Ground-state bootstrap of a soft mode with two components

On the whole of ℝ², with ħ = 1, H = ½(p_x² + p_y²) + V and
  V = −0.5(x² + y²) + 0.25(x² + y²)² + 2x²y².
Bound the ground energy E₀ on both sides.

Bounds, including derived ones, are rounded outwards (lower ones down, upper ones up). Widths, growth factors and percentages come from the printed numbers, and keep two significant digits.

Expanded, V = 0.25x⁴ + 2.5x²y² + 0.25y⁴ − 0.5x² − 0.5y². The ground state is invariant under y → −y, x → −x and (x, y) → (y, x). The partial derivatives of V are
  V_x = x³ + 5xy² − x
  V_y = 5x²y + y³ − y
Stationarity, ⟨[H, O]⟩ = 0, gives
  O = xp_x: ⟨p_x²⟩ = ⟨x⁴⟩ + 5⟨x²y²⟩ − ⟨x²⟩
So E₀ = ⟨ε⟩, with ε = 0.75x⁴ + 7.5x²y² + 0.75y⁴ − x² − y².

Every state has ⟨O†O⟩ ≥ 0, and the ground state also has ⟨O†[H, O]⟩ ≥ 0, as O cannot lower its energy. For O = ∂_x + W, with a polynomial W, these are ⟨P⟩ ≥ 0 and ⟨N⟩ ≥ 0, where
  P = xV_x + W² − W_x, N = ½V_xx − 2WV_x + 0.5|∇W|², and likewise in the other variables.

From below:
  O = ∂_x + 0.7x: P₁ = x⁴ + 5x²y² − 0.51x² − 0.7
  O = ∂_y + 0.7y: P₂ = 5x²y² + y⁴ − 0.51y² − 0.7
  ε − 0.5P₁ − 0.5P₂ = 0.25x⁴ + 2.5x²y² + 0.25y⁴ − 0.745x² − 0.745y² + 0.7
This equals 0.12 + 2.01x²y² + vᵀGv, where the positive pivots of G's Gaussian elimination show that it is a sum of squares:
  v = (y², x², 1), G = [0.25, 0.245, −0.3725; 0.245, 0.25, −0.3725; −0.3725, −0.3725, 0.58], pivots ≈ 0.25, 0.0099, 0.019
Hence E₀ ≥ 0.12.

From above:
  O = ∂_x + 2.8x: N₃ = −5.6x⁴ − 28x²y² + 7.1x² + 2.5y² + 3.42
  O = ∂_y + 2.8y: N₄ = −28x²y² − 5.6y⁴ + 2.5x² + 7.1y² + 3.42
  −ε − 0.15N₃ − 0.15N₄ = 0.09x⁴ + 0.9x²y² + 0.09y⁴ − 0.44x² − 0.44y² − 1.026
This equals −1.6 + 0.722x²y² + vᵀGv:
  v = (y², x², 1), G = [0.09, 0.089, −0.22; 0.089, 0.09, −0.22; −0.22, −0.22, 0.574], pivots ≈ 0.090, 0.0020, 0.033
Hence E₀ ≤ 1.6.

From below:
  O = ∂_x + 0.598x + 0.196x³ + 1.03xy²: P₅ = 0.038416x⁶ + 0.40376x⁴y² + 1.0609x²y⁴ + 1.234416x⁴ + 6.23188x²y² − 1.230396x² − 1.03y² − 0.598
  O = ∂_x + 0.608x + 0.188x³ + 1.03xy²: N₆ = −0.376x⁶ − 3.94x⁴y² − 10.3x²y⁴ − 0.680952x⁴ − 1.31728x²y² + 0.53045y⁴ + 3.058912x² + 3.12624y² − 0.315168
  O = ∂_y + 0.598y + 1.03x²y + 0.196y³: P₇ = 1.0609x⁴y² + 0.40376x²y⁴ + 0.038416y⁶ + 6.23188x²y² + 1.234416y⁴ − 1.03x² − 1.230396y² − 0.598
  O = ∂_y + 0.608y + 1.03x²y + 0.188y³: N₈ = −10.3x⁴y² − 3.94x²y⁴ − 0.376y⁶ + 0.53045x⁴ − 1.31728x²y² − 0.680952y⁴ + 3.12624x² + 3.058912y² − 0.315168
  ε − 0.615P₅ − 0.0633N₆ − 0.615P₇ − 0.0633N₈ = 0.00017496x⁶ + 0.0006261x⁴y² + 0.0006261x²y⁴ + 0.00017496y⁶ + 0.0003609366x⁴ + 0.001555248x²y² + 0.0003609366y⁴ − 0.0013765816x² − 0.0013765816y² + 0.7754402688
This equals 0.773 + Σ vᵀGv:
  v = (y², x², 1), G = [0.0006409366, 0.000887624, −0.0009782908; 0.000887624, 0.0013009366, −0.0013882908; −0.0009782908, −0.0013882908, 0.0024402688], pivots ≈ 6.4×10⁻⁴, 7.2×10⁻⁵, 9.3×10⁻⁴
  v = (x³, x), G = [0.00017496, −0.00047; −0.00047, 0.0014], pivots ≈ 1.7×10⁻⁴, 1.4×10⁻⁴
  v = (y³, x²y, y), G = [0.00017496, 0.00031305, −0.00014; 0.00031305, 0.0006261, −0.00011; −0.00014, −0.00011, 0.00058], pivots ≈ 1.7×10⁻⁴, 6.6×10⁻⁵, 1.7×10⁻⁴
Hence E₀ ≥ 0.773.

Give weight 1 to x and y and weight 2 to each momentum. Both conditions, for all O up to a total weight, and stationarity, for products of two such O, form a semidefinite program in the moments. Its least and greatest ⟨H⟩ bound E₀, and its duals are checked exactly. The width between the bounds is relative to the zero-point energy, E₀ − min V ≈ 1.04.

constraints | free moments | lower | upper | width | seconds
⟨V⟩ with position moments only | 3 | −0.2501 | none | — | 0.02
weight 2, without ⟨O†[H, O]⟩ ≥ 0 | 3 | 0.145 | none | — | 0.02
weight 2 (8 operators) | 3 | 0.145 | 1.561 | 1.4 | 0.05
weight 3 (16 operators) | 6 | 0.782 | 0.925 | 0.14 | 0.08
weight 4 (30 operators) | 10 | 0.79442 | 0.7993 | 0.0047 | 0.1
weight 5 (50 operators) | 15 | 0.7945905 | 0.794611 | 2.0×10⁻⁵ | 0.2
weight 6 (80 operators) | 21 | 0.79459256 | 0.79459275 | 1.8×10⁻⁷ | 0.6

Trial states give E₀ ≤ 0.846 (Hartree product) and E₀ ≤ 0.79459258 (44 oscillator states a variable). The bootstrap's upper bound passes the first at weight 4.

With constraints left out at weight 4, each bound's distance from the opposite end of the best interval, [0.79459256, 0.79459258], grows by the factor in brackets:

restriction | lower | upper
momenta appear in no product | 0.775 (×110) | 1.561 (×160)
no O above weight 2 mixes variables | 0.743 (×300) | 1.076 (×60)
⟨O†O⟩ only without momenta | 0.308 (×2800) | 1.091 (×63)
⟨O†[H, O]⟩ ≥ 0 only to weight 3, stationarity kept | 0.782 (×73) | 0.925 (×28)
⟨O†O⟩ only to weight 3 | 0.782 (×73) | 0.867 (×15)

The same constraints bound other means. The further columns are uncertified.

mean of | certified at weight 4 | a loose optimum at weight 2, without ⟨O†[H, O]⟩ ≥ 0 | Hartree product state
x² | [0.3979, 0.4035] | 0.7328 | 0.37
x²y² | [0.1197, 0.1211] | 0 within 10⁻⁴ | 0.14
x⁴ | [0.457, 0.469] | 1.074 | 0.38
p_x² | [0.6638, 0.6666] | 0.34 | 0.69

The loose optimum has ⟨x⁴⟩/⟨x²⟩² = 2.00, while the true ratio is in [2.80, 2.97]. O = x − 0.03x³ − 0.16xy² has zero mean, ⟨O[H, O]⟩ ≤ 0.4162 and ⟨O²⟩ ≥ 0.3364, so E₁ − E₀ ≤ 1.238 (diagonalization gives 1.215). A Gaussian with variances 0.36 and 0.36 gives E₀ ≤ 0.8529, above the best upper bound by 5.6% of the zero-point energy.